Stability against breakup of charges (+3, +1, −1, −1, −2) of masses (10, 2, 2, 2, 1)

Five point charges move in continuous three-dimensional space, with H = Σ pᵢ²/2mᵢ + Σᵢ<ⱼ qᵢqⱼ/rᵢⱼ and ħ = 1. Particles 1 to 5 have charges +3, +1, −1, −1, −2 and masses 10, 2, 2, 2, 1. E is the bottom of the spectrum, at zero total momentum, with identical particles symmetric in space. Labels such as 13 name groups of particles. Is there a bound state, and by how much?

All bounds are rounded outwards (lower ones down, upper ones up), with T and the required −V rounded up. Percentages come from the printed numbers and, except the first trial function's, are rounded down.

By the HVZ theorem the continuum starts at the lowest breakup into two fragments. A trial energy proves binding only against lower bounds on those. A fragment with no attraction counts as 0, and a pair with attraction −g/r and ν = 1/mᵢ + 1/mⱼ has −g²/(2ν). Triples are bounded below by a verified local energy (Barta) or by their pairs, and quadruples by a splitting into triples. Upper bounds come from Gaussians or from their own breakups. Rounded outwards:
13, 14: g = 3, ν = 0.6, energy −7.5
15: g = 6, ν = 1.1, energy [−16.3637, −16.3636]
23, 24: g = 1, ν = 1, energy −0.5
25: g = 2, ν = 1.5, energy [−1.3334, −1.3333]
123, 124: [−7.5112, −7.5000], not shown to be below its pair 13
125: [−16.3877, −16.3636], not shown to be below its pair 15
134: [−12.1327, −12.1112], at least 61% below its pair 13
135, 145: [−18.2088, −18.1670], at least 11% below its pair 15
234: [−0.5276, −0.5240], at least 4.8% below its pair 23
235, 245: [−1.3355, −1.3333], not shown to be below its pair 25
1234: [−12.1747, −12.1112]
1235, 1245: [−18.2994, −18.1673]
1345: [−18.7996, −18.3863]
2345: [−1.3353, −1.3333]

The breakups, up to symmetry, are:
fragments | their charges | energy
135 + 24 | 0, 0 | [−18.7088, −18.6670]
1345 + 2 | −1, +1 | [−18.7996, −18.3863]
1235 + 4 | +1, −1 | [−18.2994, −18.1673]
234 + 15 | −1, +1 | [−16.8913, −16.8876]
125 + 34 | +2, −2 | [−16.3877, −16.3636]
134 + 25 | +1, −1 | [−13.4661, −13.4445]
1234 + 5 | +2, −2 | [−12.1747, −12.1112]
235 + 14 | −2, +2 | [−8.8355, −8.8333]
123 + 45 | +3, −3 | [−7.5112, −7.5000]
2345 + 1 | −3, +3 | [−1.3353, −1.3333]
345 + 12 | −4, +4 | 0
The threshold is in [−18.7996, −18.6670]. If the lowest breakup has oppositely charged fragments, their 1/r tail binds them. So it's enough to get below the breakups whose fragments aren't oppositely charged, which lie at or above −18.7088 (135 + 24).

A first trial function is exp(−Σ aᵢⱼrᵢⱼ²), with a₁₃ = a₁₄ = 0.61, a₁₅ = 8.2, a₂₃ = a₂₄ = 0.11, a₂₅ = 0.030 and the rest zero. Its kinetic energy is (3/2)Σaν ≈ (3/2)(2 × 0.61 × 0.6 + 8.2 × 1.1 + 2 × 0.11 × 1 + 0.030 × 1.5) ≈ 15.03. Each ⟨1/r⟩ is √(8/(πΩ)), where Ω is the pair's resistance in a network of conductances aᵢⱼ: Ω₁₂ = 4.624, Ω₁₃ = Ω₁₄ = 1.497, Ω₁₅ = 0.1216, Ω₂₃ = Ω₂₄ = 4.708, Ω₂₅ = 4.712, Ω₃₄ = 2.778, Ω₃₅ = Ω₄₅ = 1.613. The potential energy is 3 × 0.7421 − 6 × 1.304 − 6 × 4.576 − 2 × 0.7354 − 2 × 0.7351 + 0.9574 + 4 × 1.256 ≈ −30.01. The total, about −14.98, is 20% short of −18.7996.

Sums of such Gaussians, symmetrized and with every aᵢⱼ locally optimized as a random search adds terms, under a growing cap on their widths, give in ball arithmetic the upper bounds U. Margins are relative, and rounded down.
Gaussians | U | margin below −18.7996 | below −18.6670 (no proof) | seconds
1 | −15.32 | −18.6% | −18.0% | 0.04
4 | −18.31 | −2.61% | −1.92% | 0.2
12 | −18.76 | −0.211% | 0.498% | 0.8
35 | −18.9171 | 0.625% | 1.33% | 2.3
100 | −18.9592 | 0.848% | 1.56% | 6.7
300 | −18.9672 | 0.891% | 1.60% | 27

U first passes −18.7996 with 35 Gaussians. The system is bound, by at least 0.167. A separate splitting of H into triples gives E ≥ −20.177, so the binding energy is at most 1.51.

In the last trial state (⟨1/r⟩ is rounded so as to raise the energy, and ⟨r⟩ is uncertified):
pairs | qᵢqⱼ | ⟨1/r⟩ | ⟨r⟩ | ⟨r⟩ of the pair alone
12 | +3 | 0.91809 | 1.41 | –
13, 14 | −3 | 2.7525 | 0.669 | 0.300
15 | −6 | 4.9057 | 0.318 | 0.275
23, 24 | −1 | 0.97563 | 1.42 | 1.50
25 | −2 | 0.92959 | 1.44 | 1.13
34 | +1 | 1.4129 | 1.02 | –
35, 45 | +2 | 1.9147 | 0.775 | –
Its potential energy is thus V ≤ −37.933, and its kinetic energy is found to be T ≤ 21.003/m₁ + 0.64195/m₂ + 4.3182/m₃ + 4.3182/m₄ + 12.228/m₅. For other masses the same state, best dilated, gives E ≤ −V²/(4T). That proves binding if it's below each breakup whose fragments don't have opposite charges, since a 1/r tail binds any that do. For a fragment of three or more, lighter particles keep the lower bound, and ones f times as heavy at worst multiply it by f. For example:
change | T | E ≤ | those breakups ≥ | verdict
m₁ × 0.8 | 19.493 | −18.454 | −18.709 (135 + 24) | undecided
m₁ × 1.25 | 18.548 | −19.394 | −23.261 (135 + 24) | undecided
m₂ × 0.8 | 19.048 | −18.885 | −18.654 (135 + 24) | bound
m₂ × 1.25 | 18.904 | −19.029 | −18.765 (135 + 24) | bound
m₃ × 0.8 | 19.508 | −18.440 | −18.709 (135 + 24) | undecided
m₃ × 1.25 | 18.536 | −19.406 | −23.261 (135 + 24) | undecided
m₅ × 0.8 | 22.025 | −16.332 | −18.709 (135 + 24) | undecided
m₅ × 1.25 | 16.522 | −21.772 | −23.261 (135 + 24) | undecided
m₃ and m₄ × 0.8 | 20.048 | −17.943 | −18.654 (135 + 24) | undecided
m₃ and m₄ × 1.25 | 18.104 | −19.870 | −23.317 (135 + 24) | undecided
At the original masses it's enough that −V ≥ 37.768 > √(4 × 18.968 × 18.7996). The repulsions add up to at most 11.83 and can only raise thresholds, so they could all be 1.3% stronger.